How many electrons can the nuclei of C₂₄H₁₂ hold?

Nuclei are fixed anywhere in the continuum: 24 of charge 6 and twelve of charge 1. H is the nonrelativistic Coulomb Hamiltonian of N electrons, and E the bottom of its spectrum. Bound the largest N for which E is an eigenvalue.

The upper bounds in step 2 and the final percentage are rounded up.

1. Lieb's argument. Let φ = Σ μₖ/dₖ, with dₖ the distance to nucleus k and weights μₖ that sum to 1. Let ψ be a normalizable ground state, and take the inner product of (H − E)ψ = 0 with φ(rᵢ)⁻¹ψ, the weight being cut off far away if need be. The Hamiltonian without particle i is at least E, and the kinetic term is positive, as φ is superharmonic. Summing over i, the weighted repulsion averages less than the weighted attraction. Electron i's share in nucleus k is gᵢₖ = μₖ/(dᵢₖφᵢ) ≤ 1, and Gₖ = Σᵢ gᵢₖ, so the attraction is Σ ZₖGₖ/μₖ. A pair's weight is 1/φᵢ + 1/φⱼ = Σₖ gᵢₖgⱼₖ(dᵢₖ + dⱼₖ)/μₖ, and dᵢₖ + dⱼₖ ≥ rᵢⱼ, so the repulsion is at least Σ (Gₖ² − Gₖ)/(2μₖ). With cₖ = 2Zₖ + 1, some positions of the electrons therefore have Σ (Gₖ − cₖ/2)²/μₖ < Σ cₖ²/(4μₖ). Here Σ Gₖ = N and Σ cₖ = 24·13 + 12·3 = 348, so Cauchy–Schwarz gives 2N < 348 + √(Σ cₖ²/μₖ).

2. The weights.
Equal, with μ = 1/36 for charge 6 and 1/36 for charge 1: Σ cₖ²/μₖ = 24·13²·36 + 12·3²·36 = 149904, so N < 367.59.
In proportion to Zₖ, with μ = 1/26 for charge 6 and 1/156 for charge 1: Σ cₖ²/μₖ = 24·13²·26 + 12·3²·156 = 122304, so N < 348.86.
In proportion to cₖ, with μ = 13/348 for charge 6 and 1/116 for charge 1: Σ cₖ²/μₖ = 24·13²·348/13 + 12·3²·116 = 121104, so N < 348.

3. From below. By Newton's theorem, one more electron in a spherical shell of large radius R feels at least the net charge of the rest, while its kinetic energy falls as 1/R² (Zhislin). The last electron sees a net charge 157 − N, so every N ≤ 156 is bound.

Result: the largest N is between 156 and 347, an excess of at most 123% of the nuclear charge.